⁶⁴Ge in the p3/2–f5/2–p1/2 shell model with a surface delta force, spin 0

⁶⁴Ge is modelled as four protons and four neutrons outside an inert ⁵⁶Ni core, in the finite basis of the orbits 1p3/2, 0f5/2 and 1p1/2 at ε = 0, 0.8 and 1.1 MeV. They interact only through the surface delta force −4πA δ(Ω₁₂), with all radial integrals set to 1 and A = 0.4 MeV for pairs of isospin 0 and 0.25 MeV for isospin 1. Bound E, the lowest of the 1,161 levels with spin I = 0.

Bounds are rounded outwards (lower ones down, upper ones up). Gaps come from the printed numbers.

Diagonal elements of the interaction V, in MeV:
p3/2–p3/2, J = 0…3: −0.50, −0.48, −0.10, −0.48
p3/2–f5/2, J = 1…4: −1.44, −0.57, −0.30, −0.57 (T = 0) and 0, −0.09, 0, −0.29 (T = 1)
p3/2–p1/2, J = 1, 2: −0.80, −0.48 (T = 0) and 0, −0.20 (T = 1)
f5/2–f5/2, J = 0…5: −0.75, −0.65, −0.17, −0.37, −0.07, −0.57
f5/2–p1/2, J = 2, 3: −0.32, −0.80 (T = 0) and −0.30, 0 (T = 1)
p1/2–p1/2, J = 0, 1: −0.25, −0.40
Between J = 0 pairs in p3/2, f5/2, p1/2, V ≈ [−0.50, −0.61, −0.35; −0.61, −0.75, −0.43; −0.35, −0.43, −0.25].

Average over all determinants of protons (p3/2)⁴, neutrons (p3/2)⁴. Pair counts times means of the unrounded V, isospin 0 then 1, are 10·(−0.4800) + 18·(−0.1667) for p3/2–p3/2. With Σε = 0, this centroid, taken without regard to spin, is −7.80.

H is the sum over 28 pairs of V + (ε₁ + ε₂)/7, whose lowest eigenvalues, with their (J, T), are at least −2.237 (1, 0), −1.344 (0, 1), −1.255 (1, 0) and −1.209 (2, 0). So E ≥ 28·(−2.237) ≥ −62.64. By Yang's bound one pair state holds at most 8·18/(2·24) = 3 pairs, so filling the multiplets gives E ≥ 9·(−2.237) + 9·(−1.344) + 9·(−1.255) + 1·(−1.209) ≥ −44.74.

Minimizing ⟨H⟩ over two-body density matrices that obey necessary conditions gives a lower bound. Coupled to good angular momentum, the matrix has 63 entries, with ⟨I²⟩ = 0. D, Q and G require ⟨O†O⟩ ≥ 0 for O = aa, a†a† and a†a, and T1 and T2 require ⟨O†O + OO†⟩ ≥ 0 for a†a†a† and a†a†a, in blocks labelled by the rank and isospin of O. Where a row's optimum clearly violates a block not yet imposed, one is named.
conditions | blocks, largest size | E ≥ | gap | violated eigenvalue | time
D | 10, 5 | −45.37 | 634% | G(0, 1): −2.2 | 30 ms
DQ | 20, 5 | −45.37 | 634% | G(0, 1): −2.2 | 40 ms
DG | 22, 8 | −15.46 | 50% | T2(3/2, 1/2): −0.17 | 0.1 s
DQG | 32, 8 | −15.46 | 50% | T2(3/2, 1/2): −0.17 | 0.1 s
+T1 | 45, 22 | −15.46 | 50% | T2(3/2, 1/2): −0.17 | 0.3 s
+T2 | 60, 66 | −13.41 | 9.6% | – | 1 s
From above, diagonalization (28,503 states, 2 s) gives −12.92. So −13.41 ≤ E ≤ −12.92 MeV, with the lower bound from the +T2 row, whose own certificate isn't printed. Gaps to that upper bound are shares of 5.12 MeV, the trial state's gain below the centroid.

In the trial state, the DQG certificate's squares make up its gap of 2.54 MeV (G 79%, D 21%). Of its 12 G blocks, these matter most. Listed, from unrounded values, are the lowest eigenvalue at the DQ optimum, the MeV lost if the block is dropped, its squares' value in the trial state, and the main transitions in its leading square (where that is well determined).
block | eigenvalue | loss | value | transitions
(0, 1) | −2.24 | 4.8 | 0.02 | 57% f5/2→f5/2, 38% p3/2→p3/2, 5% p1/2→p1/2
(1, 0) | −0.82 | 3.1 | 0.03 | –
(2, 1) | −1.59 | 2.0 | 0.64 | 25% f5/2→p1/2, 24% p1/2→p3/2, 24% f5/2→p3/2
(1, 1) | −0.76 | 1.6 | 0.39 | 29% f5/2→p3/2, 25% p3/2→f5/2, 23% f5/2→f5/2
(3, 0) | −1.07 | 0.55 | 0.21 | 36% f5/2→f5/2, 28% f5/2→p3/2, 20% p3/2→f5/2
(3, 1) | −0.47 | 0.28 | 0.61 | 29% p1/2→f5/2, 28% f5/2→p1/2, 26% f5/2→f5/2
(2, 0) | −1.59 | 0.14 | 0.11 | 31% f5/2→p1/2, 29% p1/2→f5/2, 23% p1/2→p3/2

The orbits' occupations (uncertified), and the number of pairs in the fullest J = 0 isotriplet:
optimum | p3/2 | f5/2 | p1/2 | pairs
DQ | 1.91 | 4.60 | 1.49 | <0.001
DQG | 2.86 | 3.89 | 1.25 | 1.20
+T1 | 2.86 | 3.89 | 1.25 | 1.20
+T2 | 3.71 | 3.25 | 1.04 | 1.48
diagonalization | 3.43 | 3.54 | 1.03 | 1.65

With ⟨H⟩ ≤ −12.92 added, the last rung proves that the lowest state has, on average, 2.59 to 4.83 nucleons in p3/2, 2.22 to 4.34 in f5/2 and 0.38 to 1.90 in p1/2. So p3/2 holds at least 3.17 fewer than the 8 of simple filling.